The Ising ferromagnet in a field on a two-dimensional net with coordination 4, 5 and 7, from its Lee–Yang zeros

The infinite net has sites A, B and C in each cell (r₁,r₂). The bonds are A–A(0,1), A–C, A–C(0,−1), B–B(0,1), B–C, B–C(−1,0), B–C(0,−1), C–C(0,1) and their translates, where a bare letter means cell 0. Relative to all spins up, each bond of unlike spins has weight u = e^(−2βJ) = 3/5, and each down spin z = e^(−2βh) = 1/2. Bound p = lim (ln Z)/N per site.

Bounds, including that on the zeros' angle, are rounded outwards (lower ones down, upper ones up). Gaps come from the printed numbers.

By Lee and Yang all zeros lie at z = e^(iθ), so p is the mean of g(x) = ½ ln(1/4 + (1/2)x) over x = 2 − 2cos θ in [0, 4], and g's derivatives alternate in sign. The cluster expansion p = Σ bₖzᵏ gives cₖ = ⟨cos kθ⟩ = −k bₖ, and then ⟨x⟩ = 2 − 2c₁, ⟨x²⟩ = 6 − 8c₁ + 2c₂, and so on.

A cell has one site of coordination 4, one site of coordination 5 and one site of coordination 7, eight bonds, four triangles and six four-rings. Expanding the density of down spins on Weitz's tree of self-avoiding walks gives, per cell of three sites:
3b₁ = u⁴ + u⁵ + u⁷, so c₁ ≈ −0.07845
3b₂ = u⁶ − (1/2)u⁸ + 2u⁹ + (3/2)u¹⁰ − 2u¹¹ − 2u¹² − (3/2)u¹⁴, so c₂ ≈ −0.03647
3b₃ = u⁸ + u⁹ − 4u¹⁰ + 4u¹¹ + (31/3)u¹² − 6u¹³ − 10u¹⁴ − (8/3)u¹⁵ − 3u¹⁶ − 6u¹⁷ + 6u¹⁸ + 7u¹⁹ + (10/3)u²¹, so c₃ ≈ −0.02201
3b₄ = u¹⁰ + 2u¹¹ − (5/2)u¹² + u¹³ + 24u¹⁴ − 4u¹⁵ − (161/4)u¹⁶ + 2u¹⁷ − 14u¹⁸ − 46u¹⁹ + (75/4)u²⁰ + 69u²¹ + 28u²² − 4u²³ + 20u²⁴ − 20u²⁵ − 27u²⁶ − (35/4)u²⁸, so c₄ ≈ −0.01783
3b₅ = 2u¹² + 6u¹³ − 2u¹⁴ + 5u¹⁵ + 37u¹⁶ − 23u¹⁷ − 102u¹⁸ + 37u¹⁹ + (221/5)u²⁰ − 279u²¹ − 79u²² + 413u²³ + 229u²⁴ + (21/5)u²⁵ + 98u²⁶ − 50u²⁷ − 374u²⁸ − 191u²⁹ + 77u³⁰ − 54u³¹ + 70u³² + 107u³³ + (126/5)u³⁵, so c₅ ≈ −0.01678
The next cₖ are about −0.0156, −0.0143, −0.0131.

For k = 0, 1, …, the moments mₖ = ⟨xᵏ⟩ begin 1, 168508/78125, then about 6.55468, 21.9600, 77.0610, 277.856. The means of (4 − x)xᵏ begin 143992/78125, then about 2.07293, 4.25874, 10.7789, 30.3882. These means, and the rules and series below, use the unrounded cₖ.

A Gauss, Radau or Lobatto rule replaces the spectrum by a few weighted nodes with the same moments up to order K, fixing none, one or both ends of x's range as nodes. The others are the roots of a polynomial that is orthogonal under the weight which vanishes at those ends. The rule integrates a Hermite interpolant of g, whose remainder has one sign, so rules with a node at 0 give lower bounds and the others upper bounds.
K = 1: Lobatto gives 0.4608 g(0) + 0.5392 g(4) ≈ −0.3194 + 0.2186, so p ≥ −0.101.
   Gauss gives g(2.157), so p ≤ 0.143.
K = 2: Radau gives 0.2902 g(0) + 0.7098 g(3.039) ≈ −0.2012 + 0.2025, so p ≥ 0.001.
   Radau gives 0.64101 g(1.1247) + 0.35899 g(4) ≈ −0.067 + 0.146, so p ≤ 0.079.
K = 3: Lobatto gives 0.2085 g(0) + 0.5186 g(2.054) + 0.2729 g(4) ≈ −0.145 + 0.063 + 0.111, so p ≥ 0.029.
   Gauss, from the roots of x² − 4.112x + 2.314, gives 0.4635 g(0.6728) + 0.5365 g(3.439) ≈ −0.1237 + 0.1818, so p ≤ 0.059.
K = 4: Radau, from the roots of x² − 5.060x + 5.196, gives 0.1610 g(0) + 0.4039 g(1.432) + 0.4351 g(3.628) ≈ −0.112 − 0.007 + 0.158, so p ≥ 0.039.
   Radau, from the roots of x² − 3.1075x + 1.1843, gives 0.3595 g(0.4448) + 0.4225 g(2.663) + 0.2180 g(4) ≈ −0.1348 + 0.0968 + 0.0884, so p ≤ 0.051.

Gaps are relative to the last row's midpoint, p ≈ 0.0451.
K | p ≥ | p ≤ | gap/p
5 | 0.0426 | 0.0474 | 11%
6 | 0.0440 | 0.0461 | 4.7%
7 | 0.04469 | 0.04557 | 2.0%
8 | 0.04494 | 0.04534 | 0.89%
These rules and 8 exact moments took 2 s. Up to K = 1 the lower rules don't beat the trivial p ≥ 0. The cluster expansion begins with about 0.03923 + 0.004558 + 0.0009172 + 0.0002786 ≈ 0.04498. Over a range of z, until the bounds grow wide, K = 8 gives:
z | p ≥ | p ≤
1/10 | 0.008035 | 0.008036
1/4 | 0.020888 | 0.020889
1/2 | 0.04494 | 0.04534
3/4 | 0.067 | 0.082

The magnetization is M = ⟨(3/4)/(1/4 + (1/2)x)⟩. That function's derivatives have the opposite signs, so the K = 8 rules swap sides and give 0.8904 ≤ M ≤ 0.8973. The lowest node of the upper rule for p, x = 0.147, proves that zeros come within 0.386 radians of z = 1.